A strict-correlation bound on the ground state of five electrons hopping on 8 sites in a row

A finite lattice model has five spin-½ electrons, at most two per site. The sites are at A 0, B 1, C 2, D 3, E 4, F 5, G 6, H 7. The Coulomb pair energy 120/r is rounded to w = 120, 60, 40, 30, 24, 20, 17 at distances r = 1, 2, 3, 4, 5, 6, 7. A pair on one site has w = 360. A neutralizing background, −(5/8)Σ_j w_ij, gives the rounded site energies v = A −419, B −484, C −509, D −519, E −519, F −509, G −484, H −419. With n_i counting the particles on site i, the Hamiltonian is Ĥ = T + Σ v_i n_i + W, where W is the total repulsion and T hops with amplitude −t = −5 along the bonds AB, BC, CD, DE, EF, FG, GH. E₀ is its lowest eigenvalue.

Bounds are rounded outwards (lower ones down, upper ones up). Gaps come from the printed numbers.

The pair energies are
    A   B   C   D   E   F   G   H
A 360 120  60  40  30  24  20  17
B     360 120  60  40  30  24  20
C         360 120  60  40  30  24
D             360 120  60  40  30
E                 360 120  60  40
F                     360 120  60
G                         360 120
H                             360

Upper bounds. Without hopping, a best configuration (list of occupied sites) is ACDFH, with repulsion 60 + 40 + 24 + 17 + 120 + 40 + 24 + 60 + 30 + 60 = 475 and site energy −2375, so E₀ ≤ −1900. A trial vector from diagonalizing 1568 states of least |S_z| gives E₀ ≤ −1910.39, with ⟨n⟩ = A 0.94, B 0.11, C 0.95, D 0.50, E 0.50, F 0.95, G 0.11, H 0.94. Gaps are relative to the 10.39 that hopping gains.

Lower bounds. For any potential u, Ĥ = (T + Σ (v_i + u_i) n_i) + (W − Σ u_i n_i). The first part describes free fermions, and is at least the sum of its lowest filled levels, which are rounded down here. The second is classical, and is at least its minimum over the 504 configurations.
1. Take u = 0. The filled levels sum to −2·525.57 − 2·517.31 − 508.43 = −2594.19. The classical minimum is 461, at ABDFH (tied with ACEGH). So E₀ ≥ −2133.19 (gap 2144%).
2. Take u = −v, which leaves bare hopping. The filled levels sum to −2·9.40 − 2·7.67 − 5.00 = −39.14. The classical minimum is 475 − 2375 = −1900, at ACDFH (tied with ACEFH). So E₀ ≥ −1939.14 (gap 277%).
3. Take the mean field of the trial occupations, Σ_{j≠i} w_ij ⟨n_j⟩ + 180⟨n_i⟩, rounded and shifted: u = (0, 32, 79, 83, 83, 79, 32, 0). The filled levels sum to −2·453.86 − 2·453.82 − 442.66 = −2258.02. The classical minimum is 475 − 241 = 234, at ACDFH (tied with ACEFH). So E₀ ≥ −2024.02 (gap 1094%).
4. Maximize over u, which is Kohn–Sham theory with the strictly correlated functional, and round: u = (0, 77, 91, 105, 105, 91, 77, 0). The filled levels sum to −2·424.49 − 2·422.67 − 420.61 = −2114.93. The classical minimum is 538 − 350 = 188, at ABDFG (tied with ABDFH, ACDFH, ACEFH, ACEGH and BCEGH). So E₀ ≥ −1926.93 (gap 159%).

Before u is rounded, mixtures of the free ground states and of the classical minima share one density, A 0.86, B 0.27, C 0.86, D 0.50, E 0.50, F 0.86, G 0.27, H 0.86 (uncertified; rounding makes them total 4.98). The determinant of the filled levels is itself a trial state, with energy at most −1673.2, which is worse than not hopping at all. The gap of 16.54 has two sources: the trial vector lies 14.69 above step 4's sum of levels and 1.85 above its classical minimum. Eight of the vector's likeliest configurations are
configuration | repulsion W | Σu | W − Σu above its minimum | probability
ACDFH | 475 | 287 | 0 | 0.393
ACEFH | 475 | 287 | 0 | 0.393
ABDFH | 461 | 273 | 0 | 0.037
ACEGH | 461 | 273 | 0 | 0.037
ACDFG | 554 | 364 | 2 | 0.035
BCEFH | 554 | 364 | 2 | 0.035
ACEFG | 564 | 364 | 12 | 0.017
BCDFH | 564 | 364 | 12 | 0.017

Changing the hopping, with u optimized anew and each gap relative to that hopping's gain:
t | E₀ ≥, with u = 0 | E₀ ≥, best u | E₀ ≤ | gap
2 | −2125.5 | −1908.73 | −1902.95 | 196%
5 | −2133.2 | −1926.93 | −1910.39 | 159%
8 | −2145.7 | −1947.60 | −1920.42 | 133%
20 | −2213.1 | −2037.42 | −1974.69 | 84%
80 | −2642.0 | −2504.10 | −2360.65 | 31%
200 | −3564.3 | −3441.47 | −3259.09 | 13%